# A lower bound from separate bonds, with squares for the couplings between them: 6 electrons in 5 orbitals of cyanic acid with its O–C bond stretched to 1.75 Å

Cyanic acid (CHNO, SMILES OC#N), with its O–C bond stretched from 1.28 to 1.75 Å. Bond lengths in Å: C–N 1.14. We keep 6 electrons in 5 atom-centred combinations of RHF/cc-pVDZ orbitals, and freeze the other 16. They are 1 = sp(O→C), 2 = sp(C→O), 3 = sp(N), 4 = p(C), 5 = p(N). Only the Coulomb integrals (pp|qq) and the larger exchange integrals (pq|pq) are kept, and the mean field of the others is included in h.

H = Σ h_pq E_pq + ½ Σ (pq|rs) (E_pq E_rs − δ_qr E_ps), where E_pq = a†_p↑ a_q↑ + a†_p↓ a_q↓. It is defined by these rounded integrals, in units of 10 millihartree, with h_pq = h_qp and (pq|rs) = (qp|rs) = (rs|pq). Any others are zero.
h11 = −204, h22 = −250, h33 = −282, h44 = −231, h55 = −265, h12 = −24, h13 = −3, h23 = 6, h45 = −20
(11|11) = 89, (11|22) = 43, (11|33) = 17, (11|44) = 32, (11|55) = 20, (22|22) = 76, (22|33) = 28, (22|44) = 60, (22|55) = 32, (33|33) = 77, (33|44) = 33, (33|55) = 66, (44|44) = 64, (44|55) = 39, (55|55) = 75
(24|24) = 7, (35|35) = 9

Proved bounds are rounded outwards, the gaps between them come from the printed numbers, and a number after “at most” is rounded up. Means, estimates and other approximate numbers below are rounded one at a time, so a list of them can miss its exact total in the last digit, and one that shows as zero may just be small. The bounds and gains that are used to compare choices come from unrounded coefficients, so a proof with rounded ones can differ from them. Choices that are combined are tuned again together, so their gains do not simply add.

The aim is to bound the lowest energy E of 6 electrons from below, while solving nothing larger than two orbitals. Write E12 for E_pq with p = 1 and q = 2, n1 = E11, T12 = E12 + E21, d1 = n1 (n1 − 1)/2 for double occupation, and |X|² = X†X.

An exchange integral K = (pq|pq) contributes −½ K n_p n_q − 2K S_p·S_q + K P_pq to H, where S_p is the spin in orbital p and P_pq = (E_pq² + E_qp²)/2 moves a pair. Between fragments, count its first term as part of the Coulomb repulsion.

## Choosing the fragments

Keep together pairs of orbitals that form bonds in the Hartree–Fock state, and give each fragment the number of electrons that it has there, rounded:
A: orbitals 1 and 2, joined by h12 = −24, with two electrons
B: orbital 3, with two electrons
C: orbitals 4 and 5, joined by h45 = −20, with two electrons
Solving each bond in the mean field of the rest gives occupations near m = (1, 1, 2, 0.9, 1.1). The potential that these put on each orbital from the other fragments is (84.8, 142.05, 142.35, 154.5, 175). Measure each fragment's excess of electrons Q, and each bond's dipole D, from them:
QA = n1 + n2 − 2, QB = n3 − 2, QC = n4 + n5 − 2
DA = (n1 − n2)/2, DC = (n4 − n5)/2 + 0.1

Then, with the mean field's double counting as the constant,
H = −421.55 + HA + HB + HC + W − 3 T13 + 6 T23 − 14 S2·S4 + 7 P24 − 18 S3·S5 + 9 P35
HA = −119.2 n1 − 107.95 n2 + 89 d1 + 76 d2 + 43 n1 n2 − 24 T12
HB = −139.65 n3 + 77 d3
HC = −76.5 n4 − 90 n5 + 64 d4 + 75 d5 + 39 n4 n5 − 20 T45
W = 22.5 QA QB + 35.125 QA QC + 18.25 QA DC + 47.25 QB QC − 11 QB DA − 28.5 QB DC − 18.25 QC DA − 12.5 DA DC

## A trial state

Each bond's lowest singlet comes from a 3 × 3 matrix. With the electrons created in the order of their orbitals, up before down, the fragments' states are close to
φA = 36|20⟩ + 50|↑↓⟩ − 50|↓↑⟩ + 31|02⟩, with ⟨HA⟩ ≈ −216.40 and ⟨DA²⟩ ≈ 0.31
φB = |2⟩, with ⟨HB⟩ ≈ −202.30
φC = 30|20⟩ + 50|↑↓⟩ − 50|↓↑⟩ + 39|02⟩, with ⟨HC⟩ ≈ −155.41 and ⟨DC²⟩ ≈ 0.32
From the unrounded means, their product Φ has an energy of about −995.67. Mixing in a little of what the couplings do to it, in amounts that are tuned numerically with the whole of H, gives
ψ = (1 + 0.08 DA DC + 0.04 E13 − 0.1 E23) Φ
and summing exactly over its determinants shows that E ≤ −997.06.

## A first bound

Each T lies between −2 and 2, so the hops between fragments contribute at least −18. Each P_pq − 2 S_p·S_q is at least −1, as its two parts act on different occupations, so the exchange contributes at least −16. W has only cross terms, and since 2xy ≥ −x² − y², it becomes a sum of squares once enough of each Q² and D² is added. What is added is subtracted from that fragment's Hamiltonian. The amounts are tuned numerically. A Q² costs nothing so long as the fragment still prefers its own number of electrons, but a D² costs its mean value, so the tuning keeps those small.

Completing squares exactly, with the last Q eliminated, confirms that
W + 37.4 QA² + 38.1 QB² + 28.1 QC² + 10.3 DA² + 18.2 DC² ≥ 0.
Subtract from each fragment's Hamiltonian all the terms that were added for it to complete squares, and also μQ, with μ = −24, which changes nothing as the Q add up to zero. Its lowest levels with each number of electrons, rounded down, are then these.

| fragment | 0 | 1 | 2 | 3 | 4 |
| --- | --- | --- | --- | --- | --- |
| A | −197.60 | −202.21 | −219.85 | −212.22 | −218.90 |
| B | −200.40 | −201.75 | −202.30 | none | none |
| C | −160.59 | −160.69 | −162.18 | −131.10 | −102.59 |

Adding the lowest of each gives E ≥ −421.55 − 18 − 16 − 219.85 − 202.3 − 162.18 = −1039.88.

The lower bound is at most 42.82 below the upper bound. Evaluating each nonnegative part in ψ shows where that slack lies.

| part | slack |
| --- | --- |
| the bound on the hops | 15.57 |
| the bound on the exchange | 16.00 |
| the quadratic form | 9.83 |
| fragment A, above its lowest level | 0.43 |
| fragment B, above its lowest level | 0.01 |
| fragment C, above its lowest level | 0.98 |

## What to improve

The couplings lower the energy from Φ to ψ by only about 1.39, as they act at second order, while this bound pays for them at first order. The cure is to use squares whose large part gives zero on Φ.

For the hops, it may help to use each bond's bonding and antibonding orbitals, which are nearly full and nearly empty unless the bond is stretched. Name them after the bond, with a star for antibonding. Before normalizing, simple ones are
A = (1, 1) and A* = (1, −1) on orbitals 1 and 2, with ⟨nA*⟩ ≈ 0.08 in φA
C = (1, 1) and C* = (1, −1) on orbitals 4 and 5, with ⟨nC*⟩ ≈ 0.07 in φC
Between the normalized orbitals, the hops are
(3/√2) T(A, 3) − (9/√2) T(A*, 3)

With the best coefficients, better squares would gain this much (computed, not proved).

| better squares for | gain |
| --- | --- |
| the hops as they stand | 12.32 |
| the hops in terms of bonding and antibonding orbitals | 12.11 |
| the exchange | 12.50 |
| the dipoles | 9.63 |

Combined with the exchange and the dipoles, the two ways of treating the hops would gain about 37.23 and 37.37 in all, when tuned together. Treat the hops in terms of bonding and antibonding orbitals, the exchange and the dipoles.

Besides rounding, two things can make a proof fall short: its tuning leaves safety margins, and it doesn't split a coupling between two fragments if either unrounded part would be under a fifth of it.

## Squares for the hops that Pauli's principle blocks

A hop τ T between two nearly full orbitals p and q can hardly act. Summing over spin, |α a_p† − τ a_q†|²/α = τ T_pq + α (2 − n_p) + (τ²/α)(2 − n_q), in which both new terms nearly vanish on Φ. Between two nearly empty orbitals, use |α a_p + τ a_q|²/α in the same way. With α tuned, and rounding up,
(3/√2) T(A, 3) + 3.4(2 − nA) + 1.33(2 − n3) ≥ 0

## Squares for the charge transfer

Let [Q > 0] and [Q < 0] project on too many and too few electrons in the fragment of orbital p. Removing an electron from p either starts from Q > 0 or ends at Q < 0, so, summing over spin,
|α a_p [Q > 0] + τ a_q|²/α + |α′ a_p† [Q < 0] − τ a_q†|²/α′ = τ T_pq + α n_p [Q > 0] + (τ²/α) n_q + α′ (2 − n_p) [Q < 0] + (τ²/α′)(2 − n_q).
The terms with α and α′ act only on ionized fragments, whose levels have room to come down. A hop's coefficient can be split into a part τ for each of its ends, to use the room in both fragments. With tuned values, and rounding up,
−(3/√2) T(A*, 3) + 7.9 nA* [QA > 0] + 0.57 n3 + 20(2 − nA*) [QA < 0] + 0.23(2 − n3) ≥ 0
−(6/√2) T(A*, 3) + 16(2 − n3) [QB < 0] + 1.13(2 − nA*) ≥ 0

## Squares for the exchange

The spin S_p of one orbital in a bond turns the bond's singlet into its triplet. So does the anti-Hermitian spin current S_pq − S_qp, where S_pq = ½ a_p† σ a_q with σ the Pauli matrices. A combination Y of the two annihilates the singlet if, apart from its sign, the current's coefficient is the covalent amplitude divided by the sum of the ionic ones. Rounding that gives
Y2 = S2 + 0.75(S12 − S21)
Y5 = S5 + 0.72(S45 − S54)

The spin of a filled or empty orbital gives zero on Φ as it is, so there Y_p = S_p. For a spin S_r in another fragment, summing over components, |α Y_p + ½ τ S_r|²/α = τ S_p·S_r + α |Y_p|² + (τ²/4α) S_r², and α can grow until an excited level of p's fragment comes down to its ground state. With tuned values, and rounding up,
−14 S2·S4 + 17.1|Y2|² + 2.87 S4² ≥ 0
−18 S3·S5 + 11.2|Y5|² + 7.24 S3² ≥ 0

Removing a pair from orbital p, with b_p = a_p↓ a_p↑, either starts from Q > 0 in its fragment or ends at Q < −1. With brackets for the projectors on these, and e_p = 1 − n_p + d_p for an empty orbital, the squares |α b_p [Q > 0] + τ b_q|²/α + |α′ b_p† [Q < −1] + τ b_q†|²/α′ give, after rounding up,
3 P24 + 9.2 d2 [QA > 0] + 0.98 d4 + 76 e2 [QA < −1] + 0.12 e4 ≥ 0
4 P24 + 9.69 d4 [QC > 0] + 1.66 d2 + 17 e4 [QC < −1] + 0.95 e2 ≥ 0
9 P35 + 32.2 e3 [QB < −1] + 2.52 e5 ≥ 0

## Squares for the dispersion

Give half of each product of two dipoles to each of its bonds. The terms of W with a dipole are then Σ D V, where the fields are
VA = −11 QB − 18.25 QC − 6.25 DC
VC = 18.25 QA − 28.5 QB − 6.25 DA
D doesn't vanish on a bond's state φ, but the anti-Hermitian current E_pq − E_qp excites φ in nearly the same way. So R = D + y (E_pq − E_qp) nearly annihilates it, when y minimizes the length of Rφ:
RA = DA − 0.33(E12 − E21), with ⟨|RA|²⟩ ≈ 0.003 in φA
RC = DC − 0.34(E45 − E54), with ⟨|RC|²⟩ ≈ 0.001 in φC
The current drops out of the cross term of the square w |R + V/2w|² = w |R|² + D V + V²/4w, because it commutes with V. That replaces D V by −V²/4w, a polarization energy, and subtracts w |R|² from the bond's Hamiltonian. So w can grow until that brings one of the bond's other levels down to φ. Tuning all the coefficients together gives w = 26.9 for A and w = 35.5 for C. What is left of W is its terms with two Q, which we call W′.

## The improved bound

Completing squares exactly, with the last Q eliminated, confirms that
W′ − VA²/107.6 − VC²/142 + 16.1 QA² + 27.4 QB² + 27.9 QC² + 1.6 DA² + 0.8 DC² ≥ 0.
Subtract from each fragment's Hamiltonian all the terms that were added for it to complete squares, and also μQ, with μ = −12.5, which changes nothing as the Q add up to zero. Its lowest levels with each number of electrons, rounded down, are then these.

| fragment | 0 | 1 | 2 | 3 | 4 |
| --- | --- | --- | --- | --- | --- |
| A | −215.41 | −217.50 | −219.92 | −219.49 | −183.36 |
| B | −201.92 | −203.11 | −203.44 | none | none |
| C | −156.61 | −153.53 | −157.81 | −157.16 | −135.64 |

Adding the lowest of each gives E ≥ −421.55 − 219.92 − 203.44 − 157.81 = −1002.72.

The lower bound is at most 5.66 below the upper bound. Evaluating each nonnegative part in ψ shows where that slack lies.

| part | slack |
| --- | --- |
| the squares for T(A, 3) | 0.25 |
| the squares for T(A*, 3) | 1.34 |
| the squares for S2·S4 | 1.51 |
| the squares for P24 | 0.64 |
| the squares for S3·S5 | 0.10 |
| the squares for P35 | 0.31 |
| the square with RA | 0.13 |
| the square with RC | 0.37 |
| the quadratic form | 0.63 |
| fragment A, above its lowest level | 0.15 |
| fragment B, above its lowest level | 0.01 |
| fragment C, above its lowest level | 0.20 |
| rounding of the total and of the rows above | 0.02 |

## Result

So −1002.72 ≤ E ≤ −997.06 is proved for this Hamiltonian. The window is 5.66 wide (about 57 millihartree). Diagonalizing in floating point gives E ≈ −997.60, which isn't part of the proof.

# The same method for two C–H σ bonds and one lone pair of vinyl acetate

Vinyl acetate (C₄H₆O₂, SMILES C=COC(C)=O, with its heavy atoms numbered from the left). Bond lengths in Å: C5–H10, C5–H11 1.09. We keep 6 electrons in 5 atom-centred combinations of RHF/6-31G* orbitals, and freeze the other 40. They are 1 = sp(C5→H10), 2 = s(H10), 3 = sp(C5→H11), 4 = s(H11), 5 = p(O3). Only the Coulomb integrals (pp|qq) and the larger exchange integrals (pq|pq) are kept, and the mean field of the others is included in h. Off-diagonal elements of h that are smaller than 20 millihartree are dropped.

H = Σ h_pq E_pq + ½ Σ (pq|rs) (E_pq E_rs − δ_qr E_ps), where E_pq = a†_p↑ a_q↑ + a†_p↓ a_q↓. It is defined by these rounded integrals, in units of 5 millihartree, with h_pq = h_qp and (pq|rs) = (qp|rs) = (rs|pq). Any others are zero.
h11 = −489, h22 = −383, h33 = −489, h44 = −383, h55 = −427, h12 = −81, h13 = −9, h14 = −9, h15 = −4, h23 = −9, h24 = −13, h34 = −81, h35 = 4
(11|11) = 157, (11|22) = 98, (11|33) = 129, (11|44) = 75, (11|55) = 44, (22|22) = 163, (22|33) = 75, (22|44) = 53, (22|55) = 39, (33|33) = 157, (33|44) = 98, (33|55) = 44, (44|44) = 163, (44|55) = 39, (55|55) = 142
(13|13) = 13

The aim is to bound the lowest energy E of 6 electrons from below, while solving nothing larger than two orbitals.

## Choosing the fragments

Keep together pairs of orbitals that form bonds in the Hartree–Fock state, and give each fragment the number of electrons that it has there, rounded:
A: orbitals 1 and 2, joined by h12 = −81, with two electrons
B: orbitals 3 and 4, joined by h34 = −81, with two electrons
C: orbital 5, with two electrons
Solving each bond in the mean field of the rest gives occupations near m = (1.1, 0.9, 1.1, 0.9, 2). The potential that these put on each orbital from the other fragments is (290.25, 208.2, 290.25, 208.2, 167). Measure each fragment's excess of electrons Q, and each bond's dipole D, from them:
QA = n1 + n2 − 2, QB = n3 + n4 − 2, QC = n5 − 2
DA = (n1 − n2)/2 − 0.1, DB = (n3 − n4)/2 − 0.1

Then, with the mean field's double counting as the constant,
H = −673.655 + HA + HB + HC + W − 9 T13 − 9 T14 − 4 T15 − 9 T23 − 13 T24 + 4 T35 − 26 S1·S3 + 13 P13
HA = −198.75 n1 − 174.8 n2 + 157 d1 + 163 d2 + 98 n1 n2 − 81 T12
HB = −198.75 n3 − 174.8 n4 + 157 d3 + 163 d4 + 98 n3 n4 − 81 T34
HC = −260 n5 + 142 d5
W = 81.375 QA QB + 41.5 QA QC + 34.75 QA DB + 41.5 QB QC + 34.75 QB DA + 5 QC DA + 5 QC DB + 25.5 DA DB

## A trial state

Each bond's lowest singlet comes from a 3 × 3 matrix. With the electrons created in the order of their orbitals, up before down, the fragments' states are close to
φA = 47|20⟩ + 50|↑↓⟩ − 50|↓↑⟩ + 36|02⟩, with ⟨HA⟩ ≈ −410.99 and ⟨DA²⟩ ≈ 0.40
φB = 47|20⟩ + 50|↑↓⟩ − 50|↓↑⟩ + 36|02⟩, with ⟨HB⟩ ≈ −410.99 and ⟨DB²⟩ ≈ 0.40
φC = |2⟩, with ⟨HC⟩ ≈ −378.00
From the unrounded means, their product Φ has an energy of about −1873.63. Mixing in a little of what the couplings do to it, in amounts that are tuned numerically with the whole of H, gives
ψ = (1 − 0.06 DA DB + 0.01 E15 + 0.02 E23 + 0.02 E24 − 0.01 E35 + 0.02 E41 + 0.02 E42) Φ
and summing exactly over its determinants shows that E ≤ −1874.16.

## A first bound

Each T lies between −2 and 2, so the hops between fragments contribute at least −96. Each P_pq − 2 S_p·S_q is at least −1, as its two parts act on different occupations, so the exchange contributes at least −13.

Completing squares exactly, with the last Q eliminated, confirms that
W + 99.4 QA² + 99.4 QB² + 0.1 QC² + 17.9 DA² + 17.9 DB² ≥ 0.
Subtract from each fragment's Hamiltonian all the terms that were added for it to complete squares, and also μQ, with μ = −9, which changes nothing as the Q add up to zero. Its lowest levels with each number of electrons, rounded down, are then these.

| fragment | 0 | 1 | 2 | 3 | 4 |
| --- | --- | --- | --- | --- | --- |
| A | −415.78 | −381.47 | −418.45 | −381.45 | −414.88 |
| B | −415.78 | −381.47 | −418.45 | −381.45 | −414.88 |
| C | −18.40 | −269.10 | −378.00 | none | none |

Adding the lowest of each gives E ≥ −673.655 − 96 − 13 − 418.45 − 418.45 − 378 = −1997.555.

The lower bound is at most 123.40 below the upper bound.

| part | slack |
| --- | --- |
| the bound on the hops | 95.34 |
| the bound on the exchange | 13.01 |
| the quadratic form | 14.08 |
| fragment A, above its lowest level | 0.47 |
| fragment B, above its lowest level | 0.47 |
| fragment C, above its lowest level | 0.02 |
| rounding of the total and of the rows above | 0.01 |

## What to improve

The couplings lower the energy from Φ to ψ by only about 0.53, as they act at second order, while this bound pays for them at first order.

For the hops, it may help to use each bond's bonding and antibonding orbitals, which are nearly full and nearly empty unless the bond is stretched. Before normalizing, simple ones are
A = (1, 1) and A* = (1, −1) on orbitals 1 and 2, with ⟨nA*⟩ ≈ 0.02 in φA
B = (1, 1) and B* = (1, −1) on orbitals 3 and 4, with ⟨nB*⟩ ≈ 0.02 in φB
Between the normalized orbitals, the hops are
−20 T(A, B) + 2 T(A, B*) + 2 T(A*, B) − 2 T(A*, B*) − (4/√2) T(A, 5) − (4/√2) T(A*, 5) + (4/√2) T(B, 5) + (4/√2) T(B*, 5)

With the best coefficients, better squares would gain this much (computed, not proved).

| better squares for | gain |
| --- | --- |
| the hops as they stand | 56.22 |
| the hops in terms of bonding and antibonding orbitals | 92.82 |
| the exchange | 10.34 |
| the dipoles | 14.23 |

Combined with the exchange and the dipoles, the two ways of treating the hops would gain about 88.41 and 119.25 in all, when tuned together. Treat the hops in terms of bonding and antibonding orbitals, the exchange and the dipoles.

## Squares for the hops that Pauli's principle blocks

With α tuned, and rounding up,
−20 T(A, B) + 20(2 − nA) + 20(2 − nB) ≥ 0
−2 T(A*, B*) + 2 nA* + 2 nB* ≥ 0
−(4/√2) T(A, 5) + 0.86(2 − nA) + 9.4(2 − n5) ≥ 0
(4/√2) T(B, 5) + 0.86(2 − nB) + 9.4(2 − n5) ≥ 0

## Squares for the charge transfer

With tuned values, and rounding up,
2 T(A, B*) + 4.1 nA [QA > 0] + 0.98 nB* + 39(2 − nA) [QA < 0] + 0.11(2 − nB*) ≥ 0
2 T(A*, B) + 4.6 nB [QB > 0] + 0.87 nA* + 39(2 − nB) [QB < 0] + 0.11(2 − nA*) ≥ 0
−(4/√2) T(A*, 5) + 57(2 − n5) [QC < 0] + 0.15(2 − nA*) ≥ 0
(4/√2) T(B*, 5) + 57(2 − n5) [QC < 0] + 0.15(2 − nB*) ≥ 0

## Squares for the exchange

The spin S_p of one orbital in a bond turns the bond's singlet into its triplet. So does the anti-Hermitian spin current S_pq − S_qp, where S_pq = ½ a_p† σ a_q with σ the Pauli matrices. A combination Y of the two annihilates the singlet if, apart from its sign, the current's coefficient is the covalent amplitude divided by the sum of the ionic ones. Rounding that gives
Y1 = S1 − 0.6(S12 − S21)
Y3 = S3 − 0.6(S34 − S43)

With tuned values, and rounding up,
−13 S1·S3 + 59|Y1|² + 0.72 S3² ≥ 0
−13 S1·S3 + 59|Y3|² + 0.72 S1² ≥ 0

Removing a pair from orbital p, with b_p = a_p↓ a_p↑, either starts from Q > 0 in its fragment or ends at Q < −1. With brackets for the projectors on these, and e_p = 1 − n_p + d_p for an empty orbital, the squares |α b_p [Q > 0] + τ b_q|²/α + |α′ b_p† [Q < −1] + τ b_q†|²/α′ give
7 P13 + 51 d1 [QA > 0] + 0.97 d3 + 96 e1 [QA < −1] + 0.52 e3 ≥ 0
6 P13 + 49 d3 [QB > 0] + 0.74 d1 + 94 e3 [QB < −1] + 0.39 e1 ≥ 0

## Squares for the dispersion

The terms of W with a dipole are then Σ D V, where the fields are
VA = 34.75 QB + 5 QC + 12.75 DB
VB = 34.75 QA + 5 QC + 12.75 DA
D doesn't vanish on a bond's state φ, but the anti-Hermitian current E_pq − E_qp excites φ in nearly the same way. So R = D + y (E_pq − E_qp) nearly annihilates it, when y minimizes the length of Rφ:
RA = DA − 0.41(E12 − E21), with ⟨|RA|²⟩ ≈ 0.000 in φA
RB = DB − 0.41(E34 − E43), with ⟨|RB|²⟩ ≈ 0.000 in φB
Tuning all the coefficients together gives w = 60.5 for A and w = 60.7 for B.

## The improved bound

Completing squares exactly, with the last Q eliminated, confirms that
W′ − VA²/242 − VB²/242.8 + 56 QA² + 56.8 QB² + DA² + DB² ≥ 0.
Subtract from each fragment's Hamiltonian all the terms that were added for it to complete squares, and also μQ, with μ = 16, which changes nothing as the Q add up to zero. Its lowest levels with each number of electrons, rounded down, are then these.

| fragment | 0 | 1 | 2 | 3 | 4 |
| --- | --- | --- | --- | --- | --- |
| A | −409.25 | −411.15 | −413.32 | −411.15 | −357.40 |
| B | −410.58 | −412.07 | −413.40 | −411.70 | −360.05 |
| C | −233.60 | −376.80 | −378.00 | none | none |

Adding the lowest of each gives E ≥ −673.655 − 413.32 − 413.4 − 378 = −1878.375.

The lower bound is at most 4.22 below the upper bound.

| part | slack |
| --- | --- |
| the squares for T(A, B) | 0.81 |
| the squares for T(A, B*) | 0.12 |
| the squares for T(A*, B) | 0.12 |
| the squares for T(A*, B*) | 0.12 |
| the squares for T(A, 5) | 0.03 |
| the squares for T(A*, 5) | 0.23 |
| the squares for T(B, 5) | 0.03 |
| the squares for T(B*, 5) | 0.23 |
| the squares for S1·S3 | 0.70 |
| the squares for P13 | 0.63 |
| the square with RA | 0.13 |
| the square with RB | 0.12 |
| the quadratic form | 0.30 |
| fragment A, above its lowest level | 0.32 |
| fragment B, above its lowest level | 0.32 |
| fragment C, above its lowest level | 0.00 |
| rounding of the total and of the rows above | 0.01 |

## Result

So, rounding outwards, −1878.38 ≤ E ≤ −1874.16 is proved for this Hamiltonian. The window is 4.22 wide (about 21 millihartree). Diagonalizing in floating point gives E ≈ −1874.43, which isn't part of the proof.